Josephson array at offset charge 1/2 on the sodalite net: moment bootstrap

On the infinite sodalite net (the corners and edges of space-filling truncated octahedra), each site has a phase θ and an integer charge n = −i∂/∂θ. A site has 4 neighbours. With ν = n − 1/2 and θ_ij = θ_i − θ_j,
H = ½ Σ ν_i² − ½ Σ_⟨ij⟩ cos θ_ij.
Bound the ground-state energy per site, e.

Bounds and proved ranges are rounded outwards (lower ends down, upper ends up). Gaps come from the rounded bounds.

A first lower bound is an uncertainty relation. Let C + iS = ½ Σ_j exp i(θ − θ_j) around a site, so that C² + S² ≤ 4. For A = ν − i(0.4)S, A†A ≥ 0 reads ν² ≥ 0.4C − 0.16S². A site's energy is at least ½ν² − ½C ≥ 0.08C² − 0.3C − 0.32, so e ≥ −0.60125. Using instead ν² ≥ 1/4 and C ≤ 2 gives −7/8.

Trial states give the upper bounds −0.340 from a mean-field product with ⟨n⟩ = 0.50 and |⟨exp iθ⟩| = 0.77; −0.350 from a product of clusters of 4 sites.

The bootstrap works with the moments of a large periodic lattice's ground state, which stays a ground state when averaged over the space group, complex conjugation, the global phase and (θ, ν) → (−θ, −ν). Let 1 be a neighbour of site 0, with a prime for another such neighbour, and average over the choices. Products are Weyl-ordered. Then
e = ½⟨ν²⟩ − ⟨cos(θ₀ − θ₁)⟩.
Minimizing this under constraints that the ground state obeys gives a lower bound. For any operators O, the matrix ⟨O†O′⟩ is positive (positivity), and ⟨[H, O]⟩ = 0 (stationarity). As no O can lower the energy, the matrix G(O, O′) = ½⟨O†[H, O′] + O′†[H, O]⟩ is positive too (stability). For example,
⟨[H, ν₀ exp i(θ₀ − θ₁)]⟩ = −1/4 − ¾⟨cos(θ₁ − θ₁′)⟩ − ⟨ν₀ν₁ cos(θ₀ − θ₁)⟩ + ⟨ν₀² cos(θ₀ − θ₁)⟩ + ¼⟨cos(2θ₀ − 2θ₁)⟩ + ¾⟨cos(2θ₀ − θ₁ − θ₁′)⟩ = 0
G(ν, ν) = ⟨cos(θ₀ − θ₁)⟩
G(exp(iθ), exp(iθ)) = 1/2
G(ν exp(iθ), ν exp(iθ)) = 1/8 + (3/2)⟨ν²⟩ + ⟨cos(θ₀ − θ₁)⟩
G(exp(iθ), ν exp(iθ)) = 1/4 + ⟨ν²⟩

The first rung is positivity for the operators 1, ν₀, and ν_j and exp ±iθ_0j for the 4 neighbours j of site 0. Later rungs add stationarity and stability, which grow with the moments in use, and these groups of operators (not counting any that the first rung has):
phases (15 operators): exp iθ within two steps
far (34 operators): ν and exp iθ_ij on bonds with an end within one step
two-step (32 operators): exp iθ_ik for two-step paths ijk that contain site 0
doubles (44 operators): exp 2iθ_ij on bonds at site 0, and exp ±i(θ_ji + θ_jk) for paths ijk that contain site 0
kicks (26 operators): exp iθ_i times 1, ν_i, ν_j or exp iθ_ij on the same bonds
currents (16 operators): ν_i exp ±iθ_ij there
integers: ⟨O†N(N − 1)O′⟩ is positive for phase factors O, as N = n₀ or n₀ + n_j is a whole number
Each dual certificate is checked in interval arithmetic. Its residual is controlled by a priori bounds from ⟨ν²⟩ ≤ 2.3, which holds because e is at most the energy of n = 0.

Each row keeps the earlier constraints. Where there was a choice, the first column shows the gap that each candidate would leave, and the best was taken. Gaps to −0.350 are relative to the best trial state's gain over the state n = 0, which is 1/8 + 0.350 = 0.475.
gap if added | added | moments | largest matrix | e ≥ | gap | seconds (other candidates excluded)
– | first rung | 10 | 14 | −0.509 | 33% | 0.01
phases 33%, far 29%, two-step 26%, doubles 21%, kicks 20%, currents 20%, integers 33%, stationarity 33%, stability 33% | kicks | 29 | 26 | −0.443 | 20% | 0.03
phases 17%, far 17%, two-step 18%, doubles 20%, currents 20%, integers 20%, stationarity 19%, stability 19% | far | 61 | 48 | −0.430 | 17% | 0.04
phases 16%, two-step 16%, doubles 17%, currents 15%, integers 17%, stationarity 16%, stability 16% | currents | 77 | 64 | −0.421 | 15% | 0.08
phases 15%, two-step 14%, doubles 13%, integers 15%, stationarity 13%, stability 13% | stability | 132 | 64 | −0.410 | 13% | 0.2
phases 13%, two-step 12%, doubles 11%, integers 13%, stationarity 12% | doubles | 346 | 108 | −0.404 | 11% | 0.6
phases 11%, two-step 11%, integers 11%, stationarity 11% | two-step | 464 | 140 | −0.402 | 11% | 1
phases 11%, integers 11%, stationarity 11% | stationarity | 464 | 140 | −0.401 | 11% | 2
phases 11%, integers 11% | integers | 516 | 140 | −0.401 | 11% | 1
– | phases | 531 | 140 | −0.401 | 11% | 2
The last rung has 47 stationarity equations. Its gap is 13% without far, 12% without currents, 12% without stability, 12% without doubles and still 11% without any one of two-step, stationarity, integers, kicks or phases.

Some optimal moments of the first and last rungs follow. They are uncertified, and quantities at an optimum use their unrounded values. Extremizing a moment on the last rung, with the energy held below the best trial state's, proves a range for it. A dash marks a first-rung moment that isn't in e.
moment | first rung | last rung | proved range
⟨ν²⟩ | 0.36 | 0.52 | 0.43 to 0.64
⟨cos(θ₀ − θ₁)⟩ | 0.69 | 0.66 | 0.57 to 0.69
⟨ν₀ν₁⟩ | – | −0.09 | −0.15 to 0.01
⟨cos(2θ₀ − 2θ₁)⟩ | – | 0.19 | 0.10 to 0.24
At the last optimum, G(exp(iθ), ν exp(iθ))² ≤ G(exp(iθ), exp(iθ)) G(ν exp(iθ), ν exp(iθ)) reads 0.766² ≤ 0.500 × 1.56. In all, −0.401 ≤ e ≤ −0.350. Fitted to the last rung's moments, the operator A ≈ ν₀ − 0.41i Σ_j sin θ_0j + 0.052i Σ_j sin 2θ_0j has ⟨A†A⟩ = 0.022 before rounding, against 0.52 for its first term alone, so its square is a nearly tight constraint.

With kicks, far, currents, stability and doubles added, at other Josephson couplings:
factor | e ≥ | trial state's e | ⟨ν²⟩
1/4 | −0.025 | 0.043 | 0.009 to 0.35
1/2 | −0.116 | −0.071 | 0.07 to 0.47
2 | −1.119 | −1.073 | 0.63 to 0.92
4 | −2.73 | −2.61 | 1.00 to 1.31